Mean-field theory and entanglement in the XY model in a field on an open chain of four sites

Each site has a spin ½ with Pauli matrices X, Y, Z, and a string is a product of these. Is the lowest energy of a product of single-site states also a lower bound on the lowest eigenvalue E₀?
  (a) H = −3X₁X₂ − 3X₂X₃ − 3X₃X₄ + Y₁Y₂ + 3Y₂Y₃ + Y₃Y₄ − 2Z₁ − 2Z₂ − 2Z₃ − 2Z₄
  (b) H = X₁X₂ + X₂X₃ + X₃X₄ + Y₁Y₂ + 2Y₂Y₃ + Y₃Y₄ − 2Z₁ − Z₂ − Z₃ − 2Z₄

Bounds are rounded outwards (lower ones down, upper ones up). Percentages come from the rounded numbers as printed.

(a) Such a product, with Bloch vectors (xᵢ, yᵢ, zᵢ), has the energy E = −3x₁x₂ − 3x₂x₃ − 3x₃x₄ + y₁y₂ + 3y₂y₃ + y₃y₄ − 2z₁ − 2z₂ − 2z₃ − 2z₄. Each vector has length at most 1, so with one Lagrange multiplier for each site,
  L = 4(x₁² + y₁² + z₁²) + 6(x₂² + y₂² + z₂²) + 6(x₃² + y₃² + z₃²) + 4(x₄² + y₄² + z₄²) ≤ 20,
and completing the squares gives
  2E + L + 10/3 = (2z₁ − 1)² + (2z₄ − 1)² + (2/3)(3z₂ − 1)² + (2/3)(3z₃ − 1)² + (1/4)(4x₁ − 3x₂)² + (1/4)(−3x₃ + 4x₄)² + (1/4)(4y₁ + y₂)² + (1/4)(y₃ + 4y₄)² + (3/20)(5x₂ − 4x₃)² + (27/20)x₃² + (1/92)(23y₂ + 12y₃)² + (385/92)y₃².
So every product of single-site states, and every mixture of them, has E ≥ −(20 + 10/3)/2 = −35/3 ≥ −11.6667.

Now allow entanglement, and start from the state with Z₁ = Z₂ = Z₃ = Z₄ = 1. With c = cos θ and s = sin θ, U = exp(iθG/2) has U†PU = cP + i·sPG if P anticommutes with G. Apply U in turn for
  G = X₂Y₃, c₁ = 3/5, s₁ = −4/5
  G = X₃Y₄, c₂ = 4/5, s₂ = −3/5
  G = Y₁X₂, c₃ = 4/5, s₃ = −3/5
Only products of the fixed strings have nonzero means in the starting state, so ⟨X₁X₂⟩ = −s₃ = 3/5, ⟨X₂X₃⟩ = −s₁ = 4/5, ⟨X₃X₄⟩ = −s₂ = 3/5, ⟨Y₁Y₂⟩ = c₁s₃ = −9/25, ⟨Y₂Y₃⟩ = s₁c₂c₃ = −64/125, ⟨Y₃Y₄⟩ = c₁s₂ = −9/25, ⟨Z₁⟩ = c₃ = 4/5, ⟨Z₂⟩ = c₁c₃ = 12/25, ⟨Z₃⟩ = c₁c₂ = 12/25, ⟨Z₄⟩ = c₂ = 4/5. This gives ⟨H⟩ = −3·(3/5) − 3·(4/5) − 3·(3/5) − 9/25 + 3·(−64/125) − 9/25 − 2·(4/5) − 2·(12/25) − 2·(12/25) − 2·(4/5) = −13.376. That is 15% deeper than the bound on products. So mean-field theory gives no lower bound, and every ground state is entangled.

On any set of mutually anticommuting strings P, Σ⟨P⟩² ≤ 1, because the operator Σ⟨P⟩P has the mean Σ⟨P⟩² and squares to that same number. These inequalities can be added with weights. The weighted sets
  5 × {X₁X₂, Z₁}
  4 × {X₂X₃, Y₁Y₂, Z₂}
  5 × {X₁X₂, Y₂Y₃, Z₂}
  5 × {X₃X₄, Y₂Y₃, Z₃}
  5 × {X₃X₄, Z₄}
  4 × {X₂X₃, Y₃Y₄, Z₃}
add up to 10⟨X₁X₂⟩² + 8⟨X₂X₃⟩² + 10⟨X₃X₄⟩² + 4⟨Y₁Y₂⟩² + 10⟨Y₂Y₃⟩² + 4⟨Y₃Y₄⟩² + 5⟨Z₁⟩² + 9⟨Z₂⟩² + 9⟨Z₃⟩² + 5⟨Z₄⟩² ≤ 28. By Cauchy–Schwarz, with each squared coupling divided by its coefficient in that sum,
  ⟨H⟩² ≤ 28·(9/10 + 9/8 + 9/10 + 1/4 + 9/10 + 1/4 + 4/5 + 4/9 + 4/9 + 4/5) = 17171/90,
so all states have ⟨H⟩ ≥ −13.8127.

Hence −13.8127 ≤ E₀ ≤ −13.376, a gap of 3.3% of the trial energy's depth below the spectrum's mean (at 0). Numerically (uncertified) E₀ ≈ −13.5318, so the lower bound has 64% of the slack.

(b) Here E = x₁x₂ + x₂x₃ + x₃x₄ + y₁y₂ + 2y₂y₃ + y₃y₄ − 2z₁ − z₂ − z₃ − 2z₄. With
  L = (5/2)(x₁² + y₁² + z₁²) + (5/2)(x₂² + y₂² + z₂²) + (5/2)(x₃² + y₃² + z₃²) + (5/2)(x₄² + y₄² + z₄²) ≤ 10,
we have
  2E + L + 4 = (1/10)(5x₁ + 2x₂)² + (1/10)(2x₃ + 5x₄)² + (1/10)(5y₁ + 2y₂)² + (1/10)(2y₃ + 5y₄)² + (1/10)(5z₁ − 4)² + (1/10)(5z₂ − 2)² + (1/10)(5z₃ − 2)² + (1/10)(5z₄ − 4)² + (1/210)(21x₂ + 10x₃)² + (341/210)x₃² + (1/210)(21y₂ + 20y₃)² + (41/210)y₃².
So every product of single-site states has E ≥ −(10 + 4)/2 = −7.

Now allow entanglement, and start from the state with Z₁ = Z₄ = 1, X₂X₃ = Y₂Y₃ = −1. Apply U in turn for
  G = Y₃X₄, c₁ = 24/25, s₁ = −7/25
  G = Y₂Z₃X₄, c₂ = 24/25, s₂ = 7/25
  G = Y₁Z₂X₃, c₃ = 24/25, s₃ = −7/25
  G = X₁Z₂Y₃, c₄ = 24/25, s₄ = 7/25
Then ⟨X₁X₂⟩ = −c₂s₄ = −168/625, ⟨X₂X₃⟩ = −c₁c₃ = −576/625, ⟨X₃X₄⟩ = −s₂c₄ = −168/625, ⟨Y₁Y₂⟩ = c₁s₃ = −168/625, ⟨Y₂Y₃⟩ = −c₂c₄ = −576/625, ⟨Y₃Y₄⟩ = s₁c₃ = −168/625, ⟨Z₁⟩ = c₃c₄ = 576/625, ⟨Z₂⟩ = −s₁s₂ = 49/625, ⟨Z₃⟩ = −s₃s₄ = 49/625, ⟨Z₄⟩ = c₁c₂ = 576/625. This gives ⟨H⟩ = −168/625 − 576/625 − 168/625 − 168/625 + 2·(−576/625) − 168/625 − 2·(576/625) − 49/625 − 49/625 − 2·(576/625) = −7.6832. That is 9.8% deeper than the bound on products, so the ground state is entangled.

The weighted sets
  2 × {X₁X₂, Z₁}
  1 × {Y₁Y₂, Z₁}
  2 × {X₂X₃, Y₁Y₂, Z₂}
  1 × {X₁X₂, Y₂Y₃, Z₂}
  3 × {X₃X₄, Y₂Y₃, Z₃}
  3 × {Y₃Y₄, Z₄}
add up to 3⟨X₁X₂⟩² + 2⟨X₂X₃⟩² + 3⟨X₃X₄⟩² + 3⟨Y₁Y₂⟩² + 4⟨Y₂Y₃⟩² + 3⟨Y₃Y₄⟩² + 3⟨Z₁⟩² + 3⟨Z₂⟩² + 3⟨Z₃⟩² + 3⟨Z₄⟩² ≤ 12. By Cauchy–Schwarz,
  ⟨H⟩² ≤ 12·(1/3 + 1/2 + 1/3 + 1/3 + 4/4 + 1/3 + 4/3 + 1/3 + 1/3 + 4/3) = 74,
so all states have ⟨H⟩ ≥ −√74 ≥ −8.6024.

Hence −8.6024 ≤ E₀ ≤ −7.6832, a gap of 12% of the trial energy's depth below the spectrum's mean (at 0). Numerically E₀ ≈ −7.7136, so the lower bound has 97% of the slack.